Boundary terms in a cluster bound for the t–J model on the tetragonal lattice at n = 2/3

Spin-½ electrons move on an infinite three-dimensional lattice, and the operators c are projected so that no site is doubly occupied. The bond vectors, in the lattice basis, are of two types:
  α (in the layers): (1,0,0), (0,1,0), with t = 1, J = 0.2
  β (between layers): (0,0,1), with t = 0.3, J = 0.02
Each site has six bonds.

  H = Σ_bonds [−t T_ij + J(S_i·S_j − (1/4) n_i n_j)],

with T_ij = Σ_σ (c†_iσ c_jσ + h.c.), n_i = n_i↑ + n_i↓ and S_i the spin at i. There are n = 2/3 electrons per site, and e is the ground-state energy per site.

Take the cluster 000 001 010 100 110, with sites numbered 1 to 5 in that order. Sites are named by position, so 100 is the site at (1,0,0). Which equalities between the means of equivalent operators raise its lower bound on e most, starting from equal weights?

Bounds are rounded outwards (lower ones down, upper ones up). Gaps and percentages come from the printed numbers.

Averaging a ground state over the lattice's symmetries keeps its energy and gives equivalent terms equal means. So if a cluster operator h has the same total coefficient, for each type of term, as one cell of H − μ Σ n_i, then e − (2/3)μ = ⟨h⟩, which is at least the lowest level λ of h over all sectors of particle number and Sᶻ. Each bound has its own best μ, and a cluster's means refer to a mixture of the lowest states of h with the right density. The cluster has the bonds α 13 14 35 45, β 12. Equal weights give
  h = −0.5(T_13 + T_14 + T_35 + T_45) − 0.3 T_12 + 0.1(S_1·S_3 + S_1·S_4 + S_3·S_5 + S_4·S_5) − 0.025(n_1 n_3 + n_1 n_4 + n_3 n_5 + n_4 n_5) + 0.02 S_1·S_2 − 0.005 n_1 n_2 − μ[0.2(n_1 + n_2 + n_3 + n_4 + n_5)],
and e ≥ −1.3706 at μ ≈ 2.50. The largest sector has 30 states. Some of the means that should agree are (uncertified)
  T_13 0.598, T_35 0.621;
  n_1 0.580, n_2 0.921, n_3 0.616, n_5 0.600.

Upper bounds come from trial states. Uncorrelated sites, filled at random, have energy −7/150. A Fermi sea with one fixed spin direction on each site (a net spin of 0.33 per site) gives e ≤ −0.7629. Separate rods holding 5/9 of the bonds, in matrix-product states of bond dimension 120, give e ≤ −0.7868. A gap is the distance from a lower bound to −0.7868, relative to the energy −7/150 + 0.7868 ≈ 0.7401 gained over the uncorrelated sites.

If operators F and G are equivalent in the lattice, a multiple of F − G may be added to h, and the best one forces ⟨F⟩ = ⟨G⟩. Below, operators are averaged over the permutations generated by (3 4). We write S_ij = ½ c†_i σ c_j + h.c. (σ being the Pauli matrices). For the five types of operator whose means disagree most, among simple ones on up to three orbitals, imposing just the most violated relation gives
  n_2 − n_1, with mean 0.341: e ≥ −1.3065;
  n_5 T_34 − n_3 T_15, with mean 0.065: e ≥ −1.3696;
  S_1·S_35 − S_3·S_45, with mean 0.060: e ≥ −1.3679;
  T_34 − T_15, with mean 0.050: e ≥ −1.3699;
  S_1·S_34 − S_5·S_34, with mean 0.042: e ≥ −1.3678.
Each step below makes such trials and keeps the best, reoptimizing all coefficients. An arrow is a translation, and ~ another symmetry.
step | F | G | their sites | ⟨F⟩, ⟨G⟩ before | both after | lower bound | its rise as a share of the starting gap
1 | n_2 | n_1 | 001 → 000 | 0.921, 0.580 | 0.716 | −1.3065 | 11%
2 | T_35 | T_13 | 010 110 ~ 000 010 | 0.616, 0.477 | 0.520 | −1.2920 | 2.5%
3 | n_5 S_3·S_4 | n_1 S_3·S_4 | 110 010 100 ~ 000 010 100 | 0.014, −0.035 | −0.039 | −1.2863 | 1.0%
4 | T_34 | T_15 | 010 100 ~ 000 110 | 0.280, −0.034 | 0.233 | −1.2807 | 1.0%
5 | n_1 | n_3 | 000 → 010 | 0.684, 0.644 | 0.666 | −1.2788 | 0.3%
6 | n_5 S_1·S_3 | n_1 S_3·S_5 | 110 000 010 ~ 000 010 110 | −0.063, −0.077 | −0.070 | −1.2779 | 0.2%
7 | n_1 n_3 n_5 | n_3 n_4 n_5 | 000 010 110 ~ 010 100 110 | 0.202, 0.194 | 0.199 | −1.2776 | 0.1%

At step 2 the largest mismatch, 0.196 between n_5 T_34 and n_3 T_15, would have gained 0.0051, against 0.0145 for the one kept. Steps 3, 4, 6 and 7 bring in operators that h did not contain. Rounded to three decimals, the final certificate, at μ = 2.07, adds to h
  0.381(n_2 − n_1) + 0.077(T_35 − T_13) + 0.314(n_5 S_3·S_4 − n_1 S_3·S_4) + 0.053(T_34 − T_15) + 0.074(n_1 − n_3) + 0.13(n_5 S_1·S_3 − n_1 S_3·S_5) + 0.07(n_1 n_3 n_5 − n_3 n_4 n_5).
With 0, 1, 2, … electrons the lowest levels are about 0.00, −1.57, −2.54, −2.658, −2.658, −2.38. The proved minimum gives e ≥ −2.6577 + 2.07 × 2/3 = −1.2777. A separate certificate, not shown, has less rounded coefficients, and its own minimum over all particle numbers gives −1.2776.

Optimizing the weights of H's terms imposes 6 relations and gives −1.2900. Whole families add to that:
family | more relations | lower bound | share of that gap closed
+ n_k S_i·S_j | 5 | −1.2776 | 2.5%
+ S_k·S_ij | 5 | −1.2778 | 2.4%
+ n_k T_ij | 5 | −1.2805 | 1.9%
+ T_ij | 1 | −1.2816 | 1.7%
+ S_i·S_j | 1 | −1.2825 | 1.5%
+ n_i n_j | 1 | −1.2894 | 0.1%
+ n_k n_i n_j | 2 | −1.2894 | 0.1%
+ the families on up to two orbitals together | 3 | −1.2813 | 1.7%
+ the families on up to three orbitals together | 20 | −1.2763 | 2.7%
The single families' largest mismatches at the optimized weights are n_3 S_1·S_5 0.023 against n_1 S_3·S_4 −0.039; S_1·S_35 −0.065 against S_3·S_45 −0.187; n_1 T_34 0.115 against n_3 T_15 −0.079; T_34 0.217 against T_15 0.021; S_1·S_5 −0.023 against S_3·S_4 −0.120; n_1 n_5 0.431 against n_3 n_4 0.420; n_1 n_3 n_5 0.199 against n_1 n_3 n_4 0.188.
The last row took 0.3 s from a warm start, and the seven chosen relations reach 99% of its gain over their starting point.

The gap 0.4895 of the best bound splits among the terms of H by the difference of their uncertified means:
term | coefficient per site | mean in the bound | in the best trial state | part of the gap
T_ij on α bonds | −2 | 0.512 | 0.357 | 0.310
S_i·S_j on α bonds | 0.4 | −0.145 | −0.074 | 0.028
T_ij on β bonds | −0.3 | 0.515 | 0.000 | 0.155
Three smaller terms, not listed, make up −0.003.

Result: −1.2763 ≤ e ≤ −0.7868, a gap of 66%. The lower bound comes from adding the families on up to three orbitals together, by a separate certificate that is not shown. The best mean-field energy found, −0.7629, is too high by 0.0239 to 0.5134.